The first light-hole miniband of a GaAs/AlGaAs superlattice with six layers in 25.9 nm

At zero in-plane momentum, a light hole's envelope u(z) has H = −(d/dz) p (d/dz) + V, with p = (38.1/m) meV nm² for a relative mass m. These model layers repeat without end:

layer | material | d (nm) | V (meV) | m
1 | Al0.4Ga0.6As | 1.2 | 200 | 0.13
2 | GaAs | 8 | 0 | 0.09
3 | Al0.4Ga0.6As | 2.5 | 200 | 0.13
4 | GaAs | 7 | 0 | 0.09
5 | Al0.4Ga0.6As | 1.2 | 200 | 0.13
6 | GaAs | 6 | 0 | 0.09

Enclose miniband 1 for all Bloch vectors, in meV.

All bounds are rounded outwards (lower ones down, upper ones up). Widths, gaps and percentages come from the printed bounds.

A free (Neumann) cut lets u jump, so it can only lower the levels. A hard (Dirichlet) one forces u = 0, and can only raise them. Neither leaves any dependence on the Bloch vector. Cutting all six interfaces leaves boxes with levels V + p(jπ/d)², from j = 0 if free and j = 1 if hard. Here p ≈ 293.1, 423.3, 293.1, 423.3, 293.1, 423.3 and pπ²/d² ≈ 2009, 65.3, 463, 85.3, 2009, 116. Rounded outwards, the free levels start 0, 0 and the hard ones 66, 86.

Cutting through the middles of layers 1, 3 and 5 leaves three wells.

between layers | lowest free levels ≥ | lowest hard levels ≤
1 and 3 | 22.5, 100.1 | 40.7, 164.2
3 and 5 | 26.4 | 50.1
5 and 1 | 26.2 | 72.6

Sorted, these put miniband 1 in [22.5, 40.7] and miniband 2 above 26.2, which doesn't separate them.

Each level is certified by a count. A layer's solution with end values u and w gives ⟨H − E⟩ = a(u² + w²) − 2buw, where q = √(|E − V|/p), a = pq cot qd and b = pq/sin qd (hyperbolic if E < V). Adding these forms gives an exact Schur complement, a cyclic matrix in which neighbouring interfaces couple by −b (the last by +b if u is antiperiodic). So the levels below E number Σ ⌊qd/π⌋, over layers with E > V, plus that matrix's negative pivots (Wittrick–Williams).

By Floquet theory the bottom of miniband 1 is the first periodic level. At E = 24.6, with p and q unrounded in the later columns:

layer | E − V | q | qd | a | b
1 | −175.4 | 0.7736 | 0.928 | 310.664 | 212.383
2 | 24.6 | 0.2411 | 1.928 | −38.143 | 108.944
3 | −175.4 | 0.7736 | 1.934 | 236.407 | 66.953
4 | 24.6 | 0.2411 | 1.687 | −11.956 | 102.747
5 | −175.4 | 0.7736 | 0.928 | 310.664 | 212.383
6 | 24.6 | 0.2411 | 1.446 | 12.764 | 102.844

From the interface before layer 1, the diagonal is 323.428, 272.521, 198.264, 224.451, 298.708, 323.428 and the corner entry −102.844. These rounded entries have pivots 323, 133, 109, 183, 241, 0.056, of the same signs as the exact ones, so the count is 0 + 0 = 0 and the bottom is above 24.6.

The top of miniband 1 is the first antiperiodic level. At E = 26.8:

layer | E − V | q | qd | a | b
1 | −173.2 | 0.7687 | 0.922 | 309.874 | 212.746
2 | 26.8 | 0.2516 | 2.013 | −50.415 | 117.843
3 | −173.2 | 0.7687 | 1.922 | 235.162 | 67.381
4 | 26.8 | 0.2516 | 1.761 | −20.536 | 108.476
5 | −173.2 | 0.7687 | 0.922 | 309.874 | 212.746
6 | 26.8 | 0.2516 | 1.510 | 6.521 | 106.714

From the interface before layer 1, the diagonal is 316.395, 259.459, 184.747, 214.626, 289.338, 316.395 and the corner entry 106.714. These rounded entries have pivots 316, 116, 65.5, 145, 208, −1.1, of the same signs as the exact ones, so the count is 0 + 1 = 1 and the top is below 26.8.

Bisecting on the same count gives the levels for each choice of cut:

cut at | bottom ≥ | top ≤ | excess over the last row's width | time
every interface | 0 | 66 | 2914% | –
every barrier | 22.5 | 40.7 | 731% | 0.2 s
middle of layer 1 only | 23.71 | 31.51 | 256% | 85 ms on average
middle of layer 2 only | 23.41 | 30.40 | 219% | –
middle of layer 3 only | 24.41 | 27.19 | 27% | –
middle of layer 4 only | 24.12 | 27.01 | 32% | –
middle of layer 5 only | 24.52 | 27.80 | 50% | –
middle of layer 6 only | 24.27 | 29.55 | 141% | –
no cut | 24.60 | 26.79 | – | 81 ms

The free cut in layer 1 loses about 0.89 at the bottom. Adding γu² just after it and subtracting γu² just before it changes nothing in the uncut crystal, but makes the bound 24.32 at γ = 13, 24.60 at γ = 26 and 23.21 at γ = 53 meV nm. These γ are chosen from the uncut crystal's edge state, as about half, once and twice its p(du/dz)/u ≈ 26.4 there.

With no cut, the bottom is also at most 24.61 and the top at least 26.78, so the width lies in [2.17, 2.19]. Miniband 2 starts in [31.50, 31.51], so the gap above lies in [4.71, 4.73].